Replacing the long-range repulsion in the anion of divinyl ether by a short-range lower bound

The neutral parent is C₄H₆O, with the SMILES C=COC=C. Its five heavy atoms, numbered in that order, have one π orbital each, and the four bonds are 1–2–3–4–5. The Hamiltonian is H = −t Σ hᵢⱼ + Σ εᵢnᵢ + U Σ nᵢ↑nᵢ↓ + Σ Vᵢⱼ(nᵢ − zᵢ)(nⱼ − zⱼ), where hᵢⱼ = Σσ (c†ᵢσ cⱼσ + h.c.) hops along a bond. Here t = 2.4 eV and U = 11.26 eV. The site energy εᵢ is −12 eV on oxygen 3, and 0 elsewhere. The core charge zᵢ is 2 on atom 3, and 1 elsewhere. The geometry is idealized as flat, with bonds of 1.4 Å and 120° angles; 1–2–3–4 and 2–3–4–5 are trans. The last sum has each pair of atoms once. At r Å apart, Vᵢⱼ is Ohno's form U/√(1 + (Ur/14.4)²) rounded to 0.01 eV, which at the shortest distances gives 7.59 eV at 1.40 Å, 5.25 eV at 2.425 Å and 3.67 eV at 3.704 Å.

E₀ is the lowest energy of this finite Pariser–Parr–Pople model with seven π electrons. How much of the repulsion can a short-range model keep, while staying below it as an operator?

Bounds are rounded outwards (lower ones down, upper ones up), and the uniform repulsion W is rounded down. Errors come from the printed numbers.

Up to one-body terms the repulsion is ½Σᵢⱼ Vᵢⱼnᵢnⱼ, with Vᵢᵢ = U. Its rows for inequivalent atoms are:
atom 1: 11.26, 7.59, 5.25, 3.67, 2.87
atom 2: 7.59, 11.26, 7.59, 5.25, 3.67
atom 3: 5.25, 7.59, 11.26, 7.59, 5.25

Put xᵢ = nᵢ − ρᵢ, with ρ = (1.41, 1.24, 1.7, 1.24, 1.41) rounded from the symmetry-averaged density of H's numerical ground state and adjusted so that Σxᵢ = 0; all eigenvalues below are on such neutral vectors. If V − W is positive semidefinite on them, dropping ½x·(V − W)x can only lower the energy. This is Onsager's argument, and it leaves the repulsion W and a one-body potential. The simpler model's ground state, tried in the full H, also gives an upper bound. A uniform on-site W can be as large as V's least eigenvalue, 2.495 eV, whose charge pattern is (0.19, −0.51, 0.63, −0.51, 0.19). With W = 2.49 eV, the dropped term's mean in H's numerical ground state is spread over V's eigenvectors as follows.

eigenvalue v | ⟨x²⟩ along it | ½(v − 2.49)⟨x²⟩
2.495 | 0.4948 | 0.001
3.103 | 0.6262 | 0.192
5.617 | 0.3374 | 0.528
11.297 | 0.1838 | 0.809

A small semidefinite program then chooses, for each of two ranges, a W that is positive semidefinite on neutral vectors and makes that mean nearly least, and V − W ⪰ 0 is checked exactly after rounding. The table has one entry of each symmetry class where some W isn't 0.

atom or pair | V | W on-site | W up to one bond
1 | 11.26 | 4.73 | 8.39
2 | 11.26 | 1.81 | 6.01
3 | 11.26 | 2.94 | 3.13
1–2 | 7.59 | 0 | 3.92
2–3 | 7.59 | 0 | 0.92

Each interacting model's energy is certified by Cholesky factorization in every spin sector, in about 0.01 s. The best determinant found gives −9.183 eV, which is 0.306 eV above the last row's upper bound. Errors are measured from that bound, as shares of this correlation energy.

W | largest eigenvalue of V − W | dropped term's mean in H's state | Σ⟨nᵢ↑nᵢ↓⟩ in the simpler model | E₀ ≥ | E₀ ≤ | lower bound's error
none (Hartree) | 11.30 | 3.575 | 2.42 | −13.402 | −8.961 | 1279%
uniform on-site | 8.81 | 1.530 | 2.33 | −11.159 | −9.307 | 546%
on-site | 7.86 | 1.105 | 2.32 | −10.670 | −9.392 | 386%
up to one bond | 0.83 | 0.202 | 2.30 | −9.697 | −9.483 | 68%
all of V | 0.00 | 0.000 | 2.29 | −9.490 | −9.489 | –

Cutting V off in the fluctuations x, while keeping the one-body potential, isn't safe. Taking U alone or U and the bonds' Vᵢⱼ as W leaves least eigenvalues of −8.77 and −7.92 eV in V − W, and gives energies of about −4.889 and −9.109 eV, both above E₀.